Stark shift of singlet HPbBr at 5 kV/cm

Treat singlet HPbBr as a rigid rotor with principal axes a, b and c, ignoring nuclear spin. Its calculated dipole (B3LYP/def2-TZVPPD) is 3.68 D along the a axis and 1.04 D along the b axis. With no angular momentum about the field, a state is a function of the field's direction n = (x, y, z) in the frame (a, b, c). In GHz, with its rounded rotational constants, a coupling of 0.5034 per D·kV/cm and L = −i n×∇ on the unit sphere,

H = 146.2 L_x² + 1.261 L_y² + 1.25 L_z² − 9.26x − 2.62y.

Bound its lowest eigenvalue E, and how well 5 kV/cm orients the dipole. All claims are about this model, not about experiment.

Bounds, including derived ones and any figure marked "at least", are rounded outwards (lower ones down, upper ones up), and the field term's minimum is rounded down. Gaps and percentages come from the printed bounds.

The field term alone gives E ≥ −9.62352. To use the kinetic energy, take Barta's bound E ≥ min Hψ/ψ with ψ = exp(k·n). The linear part of this local energy is (2.511k_x − 9.26)x + (147.45k_y − 2.62)y, when k_z = 0, and the rest is −146.2(n×k)_x² − 1.261(n×k)_y² − 1.25(n×k)_z². Cancelling the linear part, with k ≈ (3.69, 0.0178, 0), proves E ≥ −17.2, worse than before. The better choice k = (1.64, 0.0174, 0) has

Hψ/ψ ≈ −5.142x − 0.0544y − 0.0004x² + 0.0713xy − 3.362y² − 3.4358z².

Add 3.436(x² + y² + z² − 1), which is zero, and complete the squares:

3.436(x + 0.01038y − 0.7483)² + 0.07363(y − 0.006683)² + 0.0001509z² − 5.3599.

Done in exact fractions, this gives E ≥ −5.360.

From above, k = (1.9, 0.02, 0) has |⟨n⟩| = coth 2|k| − 1/(2|k|) = 0.737858, with |k| = 1.90011, and energy (0.737858/1.90011)(1.2555·1.9² + 73.725·0.02² − 9.26·1.9 − 2.62·0.02). Hence E ≤ −5.081.

For a convergent ladder, keep the spherical harmonics up to J, and within the rest replace the field term by its minimum, about −9.62352. That lowers H and leaves only shell J + 1 coupled; higher shells lie above 1.25(J + 2)(J + 3) − 9.62352. At J = 0 the coupled levels solve E = −9.26²/[3(−7.113 − E)] − 2.62²/[3(137.826 − E)], the rest of shell 1 lies at 137.837, and the bound is the least of all these.

J | lower | Ritz (upper) | gap/|E| | time
0 | −10.0 | 0 | 196% | 4 ms
1 | −6.8 | −4.2 | 51% | 6 ms
2 | −5.18 | −5.02 | 3.1% | 5 ms
3 | −5.1027 | −5.0981 | 0.090% | 7 ms
4 | −5.101229 | −5.101159 | 0.0014% | 7 ms
5 | −5.1012130 | −5.1012123 | 1.4×10⁻⁵% | 10 ms
6 | −5.1012129 | −5.1012128 | 2.0×10⁻⁶% | 10 ms

So the exponentials miss E by 5.1% from below and 0.40% from above, and the ladder passes them at J = 2 and J = 3. Second-order perturbation theory, −(9.26²/2.511 + 2.62²/147.45)/3 = −11.40, is too low by at least 6.2. Harmonic libration about the field, with quanta 4.905 and 15.20, gives half their sum less 9.62352, or 0.429, too high by at least 5.5. Taken alone, the dipole along a gives [−5.0922, −5.0921] and the dipole along b gives [−0.015524, −0.015523]; their sum is too low by at least 0.0064.

E is concave in the field, and its slope against the relative field is −√(9.26² + 2.62²)⟨cos⟩, for the angle between dipole and field. At 4.95 and 5.05 kV/cm it is at least −5.03282 and −5.16974, against at most −5.10121 midway. So (−5.03282 + 5.10121)/0.01 ≤ √(9.26² + 2.62²)⟨cos⟩ ≤ (−5.10121 + 5.16974)/0.01, and for singlet HPbBr ⟨cos⟩ lies in [0.7106, 0.7122]. The last Ritz state has ⟨n⟩ = (0.737, 0.007, 0), uncertified, for a dipole along (0.962, 0.272, 0). The next eigenvalue of this H, 2.511 above E without a field, lies in [2.986939, 2.986940] by the last row's matrices, which is 8.08815 to 8.08816 above it.

Gaps and ratios use the printed bounds unless stated. Intermediate decimals and uncertified values are each rounded from full precision. The comparisons with E use the table's best bounds, which are tighter than the worked exponentials'.